Lehmann's bounds on two ¹Σ⁺ levels of two electrons on three charges 2/3 (line with spacings R and 2R, R = 2 bohr)

Two electrons move in the continuum around fixed point charges: X(1), X(2) and X(3) lie on a line in that order, with spacings R and 2R, where R = 2. In atomic units Ĥ = h₁ + h₂ + 1/r₁₂, with h = −∇²/2 − (2/3)/r_X(1) − (2/3)/r_X(2) − (2/3)/r_X(3). Energies omit the Coulomb energy among the centres, (4/9)/2 + (4/9)/4 + (4/9)/6 ≈ 0.407. The point group is C∞v, of whose rotations about the z axis only multiples of 45° are used to sort the states. In the sector ¹Σ⁺ (totally symmetric), the levels are E₀ ≤ E₁ ≤ …, with each multiplet counted once. Enclose the lowest few together.

Energy bounds are rounded outwards (lower ones and ρ down, upper ones up), and certified gaps are rounded up. The height above E₀ and its percentage come from the printed bounds.

The states of h below −0.095 are counted by the eigenvalues above 1 of its Birman–Schwinger kernel. Expanding that in 1518 Sturmians, with a bound on the rest, shows that eigenvalue number 31 is at most 0.975, so there are only 30: 10×σ + 6×π + 3×δ + φ. Gaussian orbitals |i⟩ approximate those, and 5×σ + 3×π + δ more allow for correlation. Bounds on their residuals prove h ≥ Σ eᵢ|i⟩⟨i| − 0.095(1 − P), where P projects on all 43. These are the main ones used below, with their radius about the centre of charge, their mean inverse distance from each kind of centre (which shows where they sit) and their e:

orbital | √⟨r²⟩ | ⟨1/r_X(1)⟩ | ⟨1/r_X(2)⟩ | ⟨1/r_X(3)⟩ | e
1σ | 2.40 | 0.64 | 0.74 | 0.23 | −0.7234
2σ | 3.58 | 0.30 | 0.31 | 0.60 | −0.5046
3σ | 4.12 | 0.42 | 0.44 | 0.33 | −0.3552
4σ | 5.7 | 0.25 | 0.24 | 0.20 | −0.2622
5σ | 7.6 | 0.16 | 0.17 | 0.21 | −0.2085
6σ | 9.2 | 0.17 | 0.18 | 0.14 | −0.1659

Without repulsion a configuration has its bare energy, the sum of its e. A state with an electron outside P is only known to lie above −0.7234 − 0.095 = −0.8184, a ceiling on every bound from these orbitals. Bazley's projection restores part of the repulsion: by Cauchy–Schwarz, 1/r₁₂ is at least the operator that is (Q r₁₂ Q)⁻¹ on a set Q of configurations and 0 elsewhere, so that replacement lowers every level.

Alone in Q, a configuration is lifted by 1/⟨r₁₂⟩, which is less than its true ⟨1/r₁₂⟩, while the others stay at their bare energies. The lowest few are:

sector | configuration | bare | ⟨r₁₂⟩ | bare + 1/⟨r₁₂⟩ | ⟨1/r₁₂⟩
¹Σ⁺ | (1σ)² | −0.7234 − 0.7234 = −1.4468 | 2.563 | −1.06 | 0.520
¹Σ⁺ | 1σ 2σ | −0.7234 − 0.5046 = −1.2280 | 4.166 | −0.99 | 0.324
¹Σ⁺ | 1σ 3σ | −0.7234 − 0.3552 = −1.0786 | 3.838 | −0.82 | 0.406
¹Σ⁺ | (2σ)² | −0.5046 − 0.5046 = −1.0092 | 3.806 | −0.75 | 0.382
¹Σ⁺ | 1σ 4σ | −0.7234 − 0.2622 = −0.9856 | 5.516 | −0.80 | 0.242
¹Σ⁺ | 1σ 5σ | −0.7234 − 0.2085 = −0.9319 | 7.752 | −0.80 | 0.166
¹Σ⁺ | 1σ 6σ | −0.7234 − 0.1659 = −0.8893 | 8.584 | −0.77 | 0.167

That projection supplies a ρ ≤ Eₙ. Take the lowest n Ritz functions ψ of K correlated Gaussians, with upper bounds λ and residuals r = (Ĥ − λ)ψ. If their matrix of (Ĥ − x)(Ĥ − ρ) has k negative eigenvalues, then at least k levels lie between x and ρ, so Eₙ₋ₖ > x. That is Lehmann's bound. Even with half its kinetic energy, h is certified to stay above −1.03. So with T the electrons' kinetic energy and any s > 0, Ĥ + c ≥ (T + s)/2 for c = 2.06 + s/2. Dividing the product by Ĥ + c gives a weighted bound, in which (ρ + c)μ takes the place of ‖r‖² when x is near λ, for a certified μ ≥ 2⟨r|(T + s)⁻¹|r⟩. For comparison, "one by one" estimates the gap from applying that to single functions from the top down, each taking as its ρ the better of the result for the level above and Bazley's bound on it.

¹Σ⁺ has 15·16/2 (σ⊗σ) + 9·10/2 (π⊗π) + 4·5/2 (δ⊗δ) + 1·2/2 (φ⊗φ) = 176 configurations. With Q made from the lowest orbitals:

orbitals | size of Q | E₀ ≥ | E₁ ≥ | E₂ ≥
1 | 1 | −1.2280 | −1.0786 | −1.0567
2 | 3 | −1.0786 | −1.0696 | −0.9856
3 | 6 | −1.0682 | −0.9856 | −0.9640
5 | 7 | −1.0665 | −0.9856 | −0.9638
8 | 13 | −1.0653 | −0.9631 | −0.9319
13 | 22 | −1.0646 | −0.9619 | −0.8893
18 | 47 | −1.0639 | −0.9611 | −0.8410
30 | 83 | −1.0634 | −0.9602 | ceiling
36 | 121 | −1.0615 | −0.9569 | ceiling
43 | 176 | −1.0571 | −0.9517 | ceiling

Take n = 2, ρ = −0.819, s = 0.5 and c = 2.31. In brackets is each Ritz value's gap to its weighted lower bound, with both rounded outwards:

K | λ₀ | λ₁ | seconds
8 | −1.035 (0.239) | −0.925 (0.295) | 0.5
16 | −1.0472 (0.0599) | −0.937 (0.139) | 1.0
32 | −1.0507 (0.0143) | −0.9424 (0.0341) | 2.1
64 | −1.0515 (0.0025) | −0.9435 (0.0061) | 5.4
128 | −1.05166 (0.00031) | −0.94373 (0.00076) | 15
256 | −1.051677 (0.000034) | −0.943759 (0.000087) | 50

At K = 256, the certified gaps compare with the estimates from the matrix's diagonal alone:

level | ‖r‖²/(ρ − λ) | unweighted gap | μ(ρ + c)/(ρ − λ) | weighted gap | one by one
E₀ | 0.00471/0.232677 ≈ 0.020 | 0.021 | 5.10×10⁻⁶·1.491/0.232677 ≈ 3.3×10⁻⁵ | 0.000034 | 6.5×10⁻⁵
E₁ | 0.00523/0.124759 ≈ 0.042 | 0.042 | 7.26×10⁻⁶·1.491/0.124759 ≈ 8.7×10⁻⁵ | 0.000087 | 8.7×10⁻⁵

level | leading configurations (uncertified) | best enclosure | height above E₀
E₀ | (1σ)² 56%, 1σ 2σ 29% | [−1.051711, −1.051677] | —
E₁ | 1σ 2σ 50%, (1σ)² 28% | [−0.943846, −0.943759] | [0.107831, 0.107952] (±0.056%)